H in an anisotropic trap, m = 2, odd in z: a two-sided bound from Temple's inequality, and the terms that raise the lower bound

An electron moves at distance r from a charge 1 fixed at the origin, and at distance ρ from the z axis. A harmonic trap centred on the origin has frequency 0.3 along z and 0.08 across. E is the lowest level with angular momentum 2 about the z axis that is odd in z. In atomic units
  H = −∇²/2 + V, with V = −1/r + 2ρ²/625 + 9z²/200.
The task is to bound E from both sides, without a basis set. Proved bounds are rounded outwards at each step, starting from unrounded values. The window and the final percentages come from the printed energies, and a number after “at most” is rounded up.

The configurations are 0 ≤ ρ ≤ r, and V = −1/r + 9r²/200 − 209ρ²/5000. The lowest state is unique and has no nodes beyond those that its symmetry forces, so it is χ times a function of r and ρ, where χ = (x + iy)²z. As ∇²χ = 0, ∇²(χf) = χΔf, where Δf = ∇²f + 2∇χ·∇f/χ. Then
  |∇r|² = 1, |∇ρ|² = 1, ∇r·∇ρ = ρ/r, Δr = 8/r, Δρ = 5/ρ.

Let E₁ be the next level among states of this form, or the start of their continuum if there is none. On these states (H − E)(H − E₁) ≥ 0, as no level lies between. For a trial state with mean ⟨H⟩ < E₁ and variance σ² = ⟨H²⟩ − ⟨H⟩², that gives
  ⟨H⟩ − σ²/(E₁ − ⟨H⟩) ≤ E ≤ ⟨H⟩ (Temple's inequality).
E₁ may be replaced by a proved lower bound that is still above ⟨H⟩, but not by a variational estimate, which is too high. So first bound E₁ from below.

Share the kinetic energy between K = −κ∇²/2 − 1/r and L = −η²∇²/2 + 2ρ²/625 + 9z²/200, with κ + η² = 1.
Take K first. This is hydrogen-like, with levels −1/(2κn²), and among all states with this symmetry there is one with n = 4 below those with n = 5. So its two lowest levels are at least K₀ = −1/(32κ) and K₁ = −1/(50κ).
Now take L. This is an oscillator with frequencies 0.08η across the axis and 0.3η along it. So its two lowest levels are at least L₀ = 0.69η and L₁ = 0.85η.
By Weyl's inequality, E₁ is at least K₁ + L₀ and at least K₀ + L₁. Scan η from 0 to 0.95 in steps of 0.05. Some of the results, including the best, are:
  η | K₁ + L₀ | K₀ + L₁
  0 | −0.020 | −0.032
  0.3 | 0.185 | 0.220
  0.6 | 0.382 | 0.461
  0.9 | 0.515 | 0.600
  0.85 | 0.514 | 0.609
The best is η = 0.85, which proves E₁ ≥ 0.609.

Another way is to use 1/r ≤ 1/ρ, where ρ is the distance from the axis, and leave out the trap across it. The motions along and across the axis then separate. Across it, there is a two-dimensional hydrogen-like atom, with levels −1/(2n²), and with this angular momentum the lowest two have n = 5/2 and 7/2, and are −2/25 and −2/49. Along it, there is an oscillator of frequency 0.3, whose two lowest levels of this symmetry are 0.45 and 1.05. Exciting one or the other gives at least 0.409 or 0.970, which proves E₁ ≥ 0.409.

The better of these is E₁ ≥ 0.609. Now take ψ = χP exp(−S). For any function g,
  H(χg exp(−S)) = χ(Wg + ∇S·∇g − Δg/2) exp(−S), with W = V + ΔS/2 − |∇S|²/2.
The variance is the mean square of Hψ/ψ − ⟨H⟩, the deviation of the local energy. Each round shows how much of it lies in a few regions, but chooses its term by scanning a fixed list of 19 terms for P and 3 for S, with S limited to three terms in all. A constant in a denominator is tried at two values, and the better is used. Terms are ranked by the lower bound that they give, or by ⟨H⟩ if they give none. The best term, one of the next four, the one with the lowest ⟨H⟩ and a few drawn at random are shortlisted and optimized more thoroughly, and the best of them is kept. A large variational calculation, which is no part of the proof, is done first to set the regions and the constants, to measure gains and to judge when to stop.
The tables below are only computed. Those of the shortlists use unrounded values, and leave out near-ties with the best. For each state that is kept, P is optimized again after S is rounded, and ⟨H⟩ and σ² are enclosed by quadrature with rigorous error bounds.

Start with S = r and P = 1. The local energy is
  W = 3/r − 0.5 + 0.045r² − 0.0418ρ²,
so its mean and variance follow from those of its terms, which are shown rounded:
  term | mean | covariances with the terms so far
  1/r | 0.25000 | 0.0089286
  r² | 22.50 | −1.1250, 236.25
  ρ² | 15.00 | −0.7500, 157.50, 135.00
Then ⟨H⟩ ≈ 0.63550 and σ² ≤ 0.0865. As ⟨H⟩ is above 0.609, this gives no lower bound yet.

Round 1. Of four regions, which may overlap, those with the most variance are:
  region | probability | share of σ² | mean deviation there
  r < 3 | 15% | 21% | 0.23
  r > 8 | 2% | 21% | 0.56
  ρ < 3 | 36% | 29% | 0.14
With S = αr, some shortlisted terms for P have these values of ∇S·∇g − Δg/2:
  g = ρ⁴/r³: −16ρ²/r³ + 18ρ⁴/r⁵ + αρ⁴/r⁴
  g = r: α − 4/r
  g = ρ⁴: 4αρ⁴/r − 16ρ²
With all the parameters optimized again for each shortlisted term:
  term | its coefficient | ⟨H⟩ | σ² | lower bound
  ρ⁴/r³ in P | 0.81 | 0.5512 | 0.0474 | −0.268
  r² − ρ² in S | 0.10 | 0.5166 | 0.00543 | 0.458
  r in P | −1.0 | 0.6102 | 0.0566 | none
  ρ⁴ in P | 0.083 | 0.5341 | 0.0263 | 0.183
Keep r² − ρ² in S. Rounded, S = 0.6r + 0.104(r² − ρ²) and P = 1.
Then ⟨H⟩ ≈ 0.51713 and σ² ≤ 0.00546. Temple's correction is at most 0.00546/0.0918 ≤ 0.0595, which proves 0.4576 ≤ E ≤ 0.5172.

Round 2. Of four regions, which may overlap, those with the most variance are:
  region | probability | share of σ² | mean deviation there
  r > 8 | 14% | 47% | 0.10
  ρ < 3 | 11% | 33% | 0.06
  ρ > 8 | 11% | 45% | 0.11
With S = αr + β(r² − ρ²), some shortlisted terms for P have these values of ∇S·∇g − Δg/2:
  g = 1/(10 + r): 4/(r(10 + r)²) − α/(10 + r)² − 2βr/(10 + r)² + 2βρ²/(r(10 + r)²) − 1/(10 + r)³
  g = r: −4/r + α + 2βr − 2βρ²/r
With all the parameters optimized again for each shortlisted term:
  term | its coefficient | ⟨H⟩ | σ² | lower bound
  1/(10 + r) in P | −10 | 0.508399 | 0.00151 | 0.4934
  r in P | −24 | 0.508008 | 0.00130 | 0.4952
  r² in S | 0.037 | 0.505574 | 5.09×10⁻⁵ | 0.50508
Keep r² in S. Rounded, S = 0.215r + 0.099(r² − ρ²) + 0.0374r² and P = 1.
Then ⟨H⟩ ≈ 0.5055746 and σ² ≤ 5.12×10⁻⁵. Temple's correction is at most 5.12×10⁻⁵/0.103 ≤ 4.98×10⁻⁴, which proves 0.505076 ≤ E ≤ 0.505575.

Round 3. Of four regions, which may overlap, those with the most variance are:
  region | probability | share of σ² | mean deviation there
  r > 8 | 5% | 22% | −0.005
  ρ < 3 | 10% | 36% | −0.009
  ρ > 8 | 4% | 15% | −0.009
With S = αr + β(r² − ρ²) + γr², some shortlisted terms for P have these values of ∇S·∇g − Δg/2:
  g = r²: −9 + 2αr + 4βr² − 4βρ² + 4γr²
  g = ρ²: −6 + 2αρ²/r + 4γρ²
  g = ρ²/r: −6/r + 5ρ²/r³ + αρ²/r² − 2βρ²/r + 2βρ⁴/r³ + 2γρ²/r
With all the parameters optimized again for each shortlisted term:
  term | its coefficient | ⟨H⟩ | σ² | lower bound
  ρ²/(20 + r²) in P | −0.33 | 0.5055091 | 9.14×10⁻⁶ | 0.505421
  r² in P | 0.0058 | 0.5055801 | 5.06×10⁻⁵ | 0.505091
  ρ² in P | no gain (meaning under about 1% of what is left to gain)
  ρ²/(r(10 + r)) in P | −0.44 | 0.5055098 | 8.56×10⁻⁶ | 0.505427
  ρ²/r in P | −0.038 | 0.5055150 | 1.16×10⁻⁵ | 0.505403
Keep ρ²/(r(10 + r)) in P, although ρ²/(20 + r²) in P gives a lower ⟨H⟩. Rounded, S = 0.193r + 0.105(r² − ρ²) + 0.0367r² and P = 1 − 0.45ρ²/(r(10 + r)).
Then ⟨H⟩ ≈ 0.50550939 and σ² ≤ 8.60×10⁻⁶. Temple's correction is at most 8.60×10⁻⁶/0.103 ≤ 8.35×10⁻⁵, which proves 0.5054258 ≤ E ≤ 0.5055094.

Round 4. Of four regions, which may overlap, those with the most variance are:
  region | probability | share of σ² | mean deviation there
  r < 3 | 4% | 24% | −0.0013
  r > 8 | 6% | 18% | −0.0002
  ρ < 3 | 10% | 48% | −0.0017
With S = αr + β(r² − ρ²) + γr², some shortlisted terms for P have these values of ∇S·∇g − Δg/2:
  g = ρ⁶/r⁴: −30ρ⁴/r⁴ + 30ρ⁶/r⁶ + 2αρ⁶/r⁵ − 8βρ⁶/r⁴ + 8βρ⁸/r⁶ + 4γρ⁶/r⁴
  g = ρ⁴/r²: −16ρ²/r² + 13ρ⁴/r⁴ + 2αρ⁴/r³ − 4βρ⁴/r² + 4βρ⁶/r⁴ + 4γρ⁴/r²
  g = 1/(50 + r²): 9/(50 + r²)² − 2αr/(50 + r²)² − 4βr²/(50 + r²)² + 4βρ²/(50 + r²)² − 4γr²/(50 + r²)² − 4r²/(50 + r²)³
With all the parameters optimized again for each shortlisted term:
  term | its coefficient | ⟨H⟩ | σ² | lower bound
  ρ²/(r(3 + r)) in P | 0.11 | 0.5055094 | 8.23×10⁻⁶ | 0.505430
  ρ²/r in P | 0.022 | 0.5055095 | 8.20×10⁻⁶ | 0.505430
  ρ⁶/r⁴ in P | 0.00085 | 0.5055045 | 4.90×10⁻⁶ | 0.505457
  ρ⁴/r² in P | 0.0017 | 0.5055047 | 4.87×10⁻⁶ | 0.505458
  1/(50 + r²) in P | −6.9 | 0.5055105 | 8.02×10⁻⁶ | 0.505433
  ρ⁴/(3 + r)² in P | 0.0048 | 0.5055034 | 3.49×10⁻⁶ | 0.505470
Keep ρ⁴/(3 + r)² in P. Rounded, S = 0.193r + 0.1(r² − ρ²) + 0.04r² and P = 1 − 0.35ρ²/(r(10 + r)) + 0.0046ρ⁴/(3 + r)².
Then ⟨H⟩ ≈ 0.50550352 and σ² ≤ 3.53×10⁻⁶. Temple's correction is at most 3.53×10⁻⁶/0.103 ≤ 3.43×10⁻⁵, which proves 0.5054692 ≤ E ≤ 0.5055036.

Round 5. Of four regions, which may overlap, those with the most variance are:
  region | probability | share of σ² | mean deviation there
  r < 3 | 4% | 42% | −0.0009
  r > 8 | 6% | 21% | 0.0007
  ρ < 3 | 10% | 48% | −0.0003
With S = αr + β(r² − ρ²) + γr², some shortlisted terms for P have these values of ∇S·∇g − Δg/2:
  g = ρ⁴/r: −16ρ²/r + 7ρ⁴/r³ + 3αρ⁴/r² − 2βρ⁴/r + 2βρ⁶/r³ + 6γρ⁴/r
  g = r² − ρ²: −3 + 2αr − 2αρ²/r + 4βr² − 4βρ² + 4γr² − 4γρ²
  g = r³: −15r + 3αr² + 6βr³ − 6βrρ² + 6γr³
  g = 1/(3 + r): 4/(r(3 + r)²) − α/(3 + r)² − 2βr/(3 + r)² + 2βρ²/(r(3 + r)²) − 2γr/(3 + r)² − 1/(3 + r)³
With all the parameters optimized again for each shortlisted term:
  term | its coefficient | ⟨H⟩ | σ² | lower bound
  ρ²/(20 + r²) in P | −0.13 | 0.50550284 | 2.61×10⁻⁶ | 0.5054777
  ρ⁴/r in P | no gain
  r² − ρ² in P | 0.015 | 0.50550186 | 5.86×10⁻⁷ | 0.5054962
  r³ in P | −0.00021 | 0.50550301 | 2.14×10⁻⁶ | 0.5054823
  1/(3 + r) in P | 32 | 0.50550206 | 1.28×10⁻⁶ | 0.5054897
Keep r² − ρ² in P. Rounded, S = 0.213r + 0.1087(r² − ρ²) + 0.0408r² and P = 1 − 0.16ρ²/(r(10 + r)) + 0.0086ρ⁴/(3 + r)² + 0.0152(r² − ρ²).
Then ⟨H⟩ ≈ 0.505501959 and σ² ≤ 6.07×10⁻⁷. Temple's correction is at most 6.07×10⁻⁷/0.103 ≤ 5.90×10⁻⁶, which proves 0.50549605 ≤ E ≤ 0.50550196.

Round 6. Of four regions, which may overlap, those with the most variance are:
  region | probability | share of σ² | mean deviation there
  r > 8 | 6% | 40% | −0.0008
  ρ < 3 | 10% | 36% | −0.0001
  ρ > 8 | 4% | 39% | −0.0011
With S = αr + β(r² − ρ²) + γr², some shortlisted terms for P have these values of ∇S·∇g − Δg/2:
  g = ρ⁶/r⁵: −30ρ⁴/r⁵ + 35ρ⁶/r⁷ + αρ⁶/r⁶ − 10βρ⁶/r⁵ + 10βρ⁸/r⁷ + 2γρ⁶/r⁵
  g = ρ⁴: −16ρ² + 4αρ⁴/r + 8γρ⁴
  g = r: −4/r + α + 2βr − 2βρ²/r + 2γr
With all the parameters optimized again for each shortlisted term:
  term | its coefficient | ⟨H⟩ | σ² | lower bound
  ρ⁶/r⁵ in P | no gain
  ρ⁴ in P | 0.0000040 | 0.505501562 | 4.98×10⁻⁷ | 0.50549675
  r³ in P | −0.00014 | 0.505501837 | 5.07×10⁻⁷ | 0.50549694
  r in P | 0.095 | 0.505501259 | 1.30×10⁻⁷ | 0.50550001
Keep r in P. Rounded, S = 0.328r + 0.108(r² − ρ²) + 0.0358r² and P = 1 − 0.002ρ²/(r(10 + r)) + 0.0132ρ⁴/(3 + r)² + 0.0256(r² − ρ²) + 0.0945r.
Then ⟨H⟩ ≈ 0.505501260 and σ² ≤ 1.31×10⁻⁷. Temple's correction is at most 1.31×10⁻⁷/0.103 ≤ 1.28×10⁻⁶, which proves 0.50549998 ≤ E ≤ 0.50550127.
The last table's best bound is within the search's tolerance of the large calculation's E, so stop here.

The window is 1.3×10⁻⁶ wide. The large variational calculation gives E ≈ 0.50550115 and E₁ ≤ 0.692 (computed). So 91% of the window lies below E, and a better bound on E₁ could cut Temple's correction by at most 45%.